Weighted clusters for the spin-1/2 ring-exchange model on the triangular kagome lattice with the short diagonals of its dodecagons, J = (1, 1, 1, 1), K = −0.2

Spins 1/2 sit on the infinite triangular kagome lattice with the short diagonals of its dodecagons. Its 2D cell has nine sites (A1 to A3, B1 to B6), and B1(0,−1) is B1 shifted by (0,−1) cells. Each cell's 30 bonds form four symmetry classes:
class 1, J₁ = 1: A1–B1(0,−1), A1–B3(1,−1), A1–B4, A1–B6, A2–B1, A2–B2, A2–B4, A2–B5, A3–B2, A3–B3, A3–B5(−1,0), A3–B6 (making a connected net)
class 2, J₂ = 1: B1–B3(1,0), B1–B5, B2–B4, B2–B6, B3–B5(−1,0), B4–B6 (making triangles)
class 3, J₃ = 1: A1–A2, A1–A2(0,−1), A1–A3, A1–A3(1,−1), A2–A3, A2–A3(1,0) (short diagonals, making a connected net)
class 4, J₄ = 1: B1–B2, B1–B6(0,1), B2–B3, B3–B4(−1,1), B4–B5, B5–B6(1,0) (short diagonals, making hexagons)
H = Σ J Sᵢ·Sⱼ + K Σ R counts each bond once, with K = −0.2 and ħ = 1. Each cell has a term R on the rings A1–A2(0,−1)–B5(0,−1)–B3(1,−1), A1–A2–B2–B6, A1–A3–B2–B4, A1–A3(1,−1)–B5(0,−1)–B1(0,−1), A2–A3–B6–B4 and A2–A3(1,0)–B3(1,0)–B1. It is the cyclic permutation of the four spins plus its inverse. Bound the ground-state energy per site, e.

Bounds are rounded outwards (lower ones down, upper ones up). Unless stated otherwise, gaps and percentages come from the printed numbers.

Let c₁, c₂, c₃, c₄ be the means of ⟨S·S⟩ over each class and r that of ⟨R⟩ over the rings. Then e = (4/3)c₁ + (2/3)c₂ + (2/3)c₃ + (2/3)c₄ − (2/15)r. One bond has S·S = −3/4, 1/4 at total spin 0, 1, with levels −0.75, 0.25. R lies between −2 and 2. Term by term, e ≥ −(10/3) × 0.75 − (2/3) × 0.4 > −2.7667.

Any state bounds e from above. These repeat a unit along the given cell vectors, perhaps with commuting or disjoint gates on top, so that interval arithmetic can evaluate them on the infinite lattice.
optimized unit | repeated by | e ≤
27 unentangled spins | (1,1) (1,−2) | −0.4337
one 15-site and one 12-site cluster | (1,0) (1,−3) | −0.5701
one 15-site and one 12-site cluster joined by five 4-site and one 3-site gate | (1,0) (1,−3) | −0.6038

For Anderson's cluster bound, spread one cell's total couplings, 12 for c₁, 6 for c₂, 6 for c₃, 6 for c₄ and −1.2 for r, over the matching terms in a cluster, to make an operator W. Averaged over its symmetry copies, ⟨W⟩ = 9e in the ground state, so e ≥ λ/9 for its lowest eigenvalue λ. The weights can be tuned, and other terms added with weights that cancel over equivalent places, since neither changes that average. These are four of 34 clusters tried with tuned weights, each the best trade-off of bound and simplicity in its size range, except IV, picked as a weaker contrast:
I, B1 with its six neighbours and one further site: B1, B5, B3(1,0), A3(1,0), A2, A1(0,1), B2, B6(0,1)
II, a triangle with seven of its nine neighbours: B1, A1(0,1), B3(1,0), B5, A2, A3(1,0), B4(0,1), B6(0,1), A2(0,1), A3(0,1)
III, a triangle with its ten neighbours: A2, B1, B2, B4, B5, B6, B3(1,0), A3, A1(0,1), A1, A3(1,0), B3, B6(0,1)
IV, A1 with its eight neighbours and four further sites: A1, B4, B6, B1(0,−1), B3(1,−1), A2, A3, A2(0,−1), A3(1,−1), B5, B2(0,−1), B5(−1,0), B2(1,−1)

The table has certified lower bounds on e, with the number of free weights in brackets. The gap is from a row's best bound to the best trial state's energy, relative to 0.5705, that state's depth below the infinite-temperature energy −1/30.
cluster | sites | bonds by class | equal weights | tuned weights | added pair terms | added four-site terms | gap | seconds
I | 8 | 8+3+3+2 | −0.9258 | −0.8317 (6) | −0.8314 (7) | −0.8298 (22) | 40% | 0.3
II | 10 | 10+4+6+2 | −0.9262 | −0.8048 (11) | −0.8034 (15) | −0.7796 (120) | 31% | 4
III | 13 | 14+6+6+4 | −0.8101 | −0.7540 (14) | −0.7488 (25) | not run | 25% | 4
IV | 13 | 12+2+6+6 | −1.0449 | −0.8378 (4) | −0.8376 (6) | not run | 41% | 1
On III, tuned weights close 27% of the gap from −0.8101 and added pair terms 2.5%. The 10 sites of II beat the 13 of IV by 0.058.

Number the sites of II from 1 to 10. Each row's terms share its weight evenly.
for | terms | equal weight | mean in a ground state of that W | tuned weight
c₁ | 1–2, 2–3 | 2.4 | −0.116 | 4.944
c₁ | 1–5, 3–6 | 2.4 | −0.155 | 1.31
c₁ | 2–7, 2–8 | 2.4 | 0.004 | 4.435
c₁ | 4–5, 4–6 | 2.4 | −0.147 | 0.755
c₁ | 7–9, 8–10 | 2.4 | −0.404 | 0.556
c₂ | 1–3 | 1.5 | −0.210 | 1.911
c₂ | 1–4, 3–4 | 3 | −0.129 | 2.968
c₂ | 7–8 | 1.5 | −0.367 | 1.121
c₃ | 2–5, 2–6 | 2 | −0.135 | 1.788
c₃ | 2–9, 2–10 | 2 | −0.037 | 2.55
c₃ | 5–6 | 1 | −0.269 | 1.026
c₃ | 9–10 | 1 | −0.478 | 0.636
c₄ | 1–8, 3–7 | 6 | −0.377 | 6
r | 2–5–4–3, 2–6–4–1 | −0.6 | 1.688 | −0.222
r | 5–6–3–1 | −0.3 | 1.309 | −0.505
r | 9–10–8–7 | −0.3 | 1.199 | −0.473
Equal weights let c₁ be −0.404 on 7–9 but 0.004 on the equivalent 2–7. Tuning gives these two terms the weights 0.28 and 2.2, and both means become −0.110 in a mixture of the tuned W's lowest states. For total Sᶻ = 0, 1, 2, 3, 4, W's lowest levels are −7.2427, −7.2427, −7.2422, −5.1974, −2.3085, and no other sector goes below the least of them. With these rounded weights, interval Cholesky factorization proves W ≥ −7.2428, so e ≥ −0.8048.

That optimum still tells apart operators that the lattice makes equivalent. Added terms equalize the sets (a) and (b) in turn, each the best of up to four tried, using three of the four further free weights.
set | added terms | mean just before its turn | weight
(a) | S·S on 1–6, 3–5 | 0.181 | −0.37
(a) | S·S on 2–4 | 0.124 | −0.336
(a) | S·S on 7–10, 8–9 | 0.178 | 0.706
(b) | S·S on 1–10, 3–9 | 0.082 | −0.438
(b) | S·S on 5–8, 6–7 | 0.100 | 0.438
The 16 earlier weights are now 4.728, 1.547, 4.676, 0.566, 0.483, 2.034, 2.983, 0.983, 1.821, 2.64, 0.672, 0.867, 6, −0.239, −0.333, −0.628. With this rounding, W ≥ −7.2304, so e ≥ −0.8034, a gain of 0.0014. With unrounded weights, the two steps bring 73% and 27% of the gain.

The best lower bound is the table's entry for III with added pair terms, whose certificate isn't printed. So −0.7488 ≤ e ≤ −0.6038, which is 0.1701 to 0.3151 below the unentangled state's −0.4337.
uncertified mean | optimum of cluster III | best trial state | difference × coefficient in e
c₁ | −0.1141 | −0.1364 | −0.0297
c₂ | −0.1785 | −0.1707 | 0.0052
c₃ | −0.1795 | −0.1370 | 0.0283
c₄ | −0.3220 | −0.1772 | 0.0965
r | 1.0741 | 0.7397 | 0.0446
The last column adds up to 0.1449, which differs from cluster III's gap of 0.1450 owing to rounding.

Retuning cluster III, without added terms, at other values of K gives these bounds, beside some of its uncertified means:
K | e ≥ | r
−0.8 | −1.2492 | 1.33
−0.6 | −1.0753 | 1.28
−0.4 | −0.9087 | 1.22
0 | −0.6667 | −0.29
0.2 | −0.7699 | −1.00
0.6 | −1.0650 | −1.16
Used as a trial state at another K, the original ground state has energy e + ((2/3)r)(K + 0.2), which can't be below that row's bound. Since e ≤ −0.6038, K = 0 gives r ≥ (−0.6667 + 0.6038)/(2/15) ≥ −0.472 and K = −0.8 gives r ≤ (−1.2492 + 0.6038)/(−0.4) ≤ 1.614.